Casimir bounds for Mn₁₆ as an octagonal prism

All 16 sites are Mn²⁺ (s = 5/2). H = Σ J Sᵢ·Sⱼ over 24 bonds (model values, cm⁻¹):
J = 6 on 1–2, 1–8, 2–3, 3–4, 4–5, 5–6, 6–7, 7–8, 9–10, 9–16, 10–11, 11–12, 12–13, 13–14, 14–15, 15–16
J = 4 on 1–9, 2–10, 3–11, 4–12, 5–13, 6–14, 7–15, 8–16
Bound E₀, the lowest of its 2.8×10¹² energies, by splitting H into solvable pieces.

Bounds, including those in the coupled state's steps, are rounded outwards (lower ones down, upper ones up). Gaps, the slack and its shares come from the printed numbers.

If H is a sum of pieces, E₀ is at least the sum of their lowest eigenvalues. S(A) sums the spins on the sites A, so S(A)² = Σ s(s+1) + 2Σ Sᵢ·Sⱼ. Two such spins of sizes a and b, coupled to c (written a ⊗ b → c), have S(A)·S(B) = [c(c+1) − a(a+1) − b(b+1)]/2. Images are under the 32 symmetries generated by (2 8)(3 7)(4 6)(10 16)(11 15)(12 14), (1 2 3 4 5 6 7 8)(9 10 11 12 13 14 15 16) and (1 9)(2 10)(3 11)(4 12)(5 13)(6 14)(7 15)(8 16).

Minimizing each bond, E₀ ≥ −16×6×(5/2)×(5/2 + 1) − 8×4×(5/2)×(5/2 + 1) = −1120. That would need S₁·S(2,8,9) = −3×8.75 = −26.25, below its minimum −21.25.

A star is a site with some of its neighbours. A linear program shares the couplings among stars:
  2 S₁·S(2,8,9) ≥ −2×(5/2)×(15/2 + 1) = −42.5 [16 images]
  S₁·S(2,8) ≥ −(5/2)×(5 + 1) = −15 [16 images]
Pairs in several pieces get their full J: 2×2 + 2×1 = 6 on 1–2; 2×2 = 4 on 1–9 (and pairs equivalent by symmetry). So E₀ ≥ −16×42.5 − 16×15 = −920. Bicliques such as S(1,10)·S(2,9) gain nothing.

Any state's mean energy bounds E₀ from above. A collinear state with 2, 4, 6, 8, 9, 11, 13, 15 down satisfies every bond and gives −16×37.5 − 8×25 = −800. In a coupled state Sᵢ acts as gᵢS(A) (projection theorem), with g = 1 at first. Joining A to B adds the energy K times the product S(A)·S(B), where K = Σ J gᵢgⱼ over the bonds between them:
  Align S(1,10,16) to 15/2: g = 1/3.
  Align S(2,4,11) to 15/2: g = 1/3.
  Align S(5,7,14) to 15/2: g = 1/3.
  Align S(8,15) to 5: g = 1/2.
  S(2,4,11) with S₃, 15/2 ⊗ 5/2 → 5: product (30 − 63.75 − 8.75)/2 = −21.25, K = 2×6×(1/3) + 4×(1/3) = 16/3, energy −340/3; g scales by (63.75 − 21.25)/30 = 17/12 and −5/12.
  S(2,3,4,11) with S₁₃, 5 ⊗ 5/2 → 15/2: product (63.75 − 30 − 8.75)/2 = 12.5, K = 0, energy 0; g scales by (30 + 12.5)/63.75 = 2/3 and 1/3.
  S(1,10,16) with S₉, 15/2 ⊗ 5/2 → 5: product (30 − 63.75 − 8.75)/2 = −21.25, K = 4×(1/3) + 2×6×(1/3) = 16/3, energy −340/3; g scales by (63.75 − 21.25)/30 = 17/12 and −5/12.
  S(2,3,4,11,13) with S₁₂, 15/2 ⊗ 5/2 → 5: product (30 − 63.75 − 8.75)/2 = −21.25, K = 4×(17/54) + 6×(17/54) + 6×(1/3) = 139/27, energy < −109.398; g scales by (63.75 − 21.25)/30 = 17/12 and −5/12.
  S(2,3,4,11,12,13) with S(8,15), 5 ⊗ 5 → 10: product (110 − 30 − 30)/2 = 25, K = 0, energy 0; g scales by 1/2 and 1/2.
  S(5,7,14) with S₆, 15/2 ⊗ 5/2 → 5: product (30 − 63.75 − 8.75)/2 = −21.25, K = 2×6×(1/3) + 4×(1/3) = 16/3, energy −340/3; g scales by (63.75 − 21.25)/30 = 17/12 and −5/12.
  S(1,9,10,16) with S(2,3,4,8,11,12,13,15), 5 ⊗ 10 → 5: product (30 − 30 − 110)/2 = −55, K = 2×6×(289/1296)×(17/36) + 2×6×(1/4)×(17/36) + 4×(289/1296)×(17/36) + 4×(1/4)×(17/36) > 3.57373, energy < −196.555; g scales by (30 − 55)/30 = −5/6 and 11/6.
  S(1,2,3,4,8…13,15,16) with S(5,6,7,14), 5 ⊗ 5 → 0: product (0 − 30 − 30)/2 = −30, K = 6×(3179/7776)×(17/36) + 2×6×(11/24)×(17/36) + 4×(187/432)×(17/36) + 6×(187/432)×(17/36) + 4×(11/24)×(17/36) > 6.66540, energy < −199.962.
So E₀ ≤ −3×340/3 − 109.398 − 196.555 − 199.962 < −845.91, with S = 0.

method | certified E₀ | relative gap to −882.61
24 bonds | ≥ −1120.00 | 27%
+ 64 stars | ≥ −920.00 | 4.2%
+ 8 bicliques | ≥ −920.00 | 4.2%
+ mixtures of S(A)², S(B)², S(A)·S(B) on pairs, ≤ 6 connected sites, stars or bicliques (<0.1 s) | ≥ −920.00 | 4.2%
SDP, ⟨O†O⟩ ≥ 0 for O linear in the spins (9 moments, <0.1 s) | ≥ −1120.01 | 27%
SDP, O quadratic (296 moments, 0.4 s) | ≥ −884.33 | 0.19%
collinear | ≤ −800.00 | 9.4%
coupled | ≤ −845.91 | 4.2%
matrix-product state (80 multiplets kept, S = 0, 3 s) | ≤ −882.61 | 0

Uncertified ⟨Sᵢ·Sⱼ⟩, averaged over images, in the matrix-product state (coupled state in brackets): −6.97 (−6.61) on 1–2, −6.66 (−6.61) on 1–9. The last split's slack, −882.61 + 920 = 37.39, divides among its pieces by how far their means in that state (from unrounded correlations) exceed their minima:
piece | mean | minimum | share with images
2 S₁·S(2,8,9) | −41.22 | −42.5 | 55%
S₁·S(2,8) | −13.95 | −15 | 45%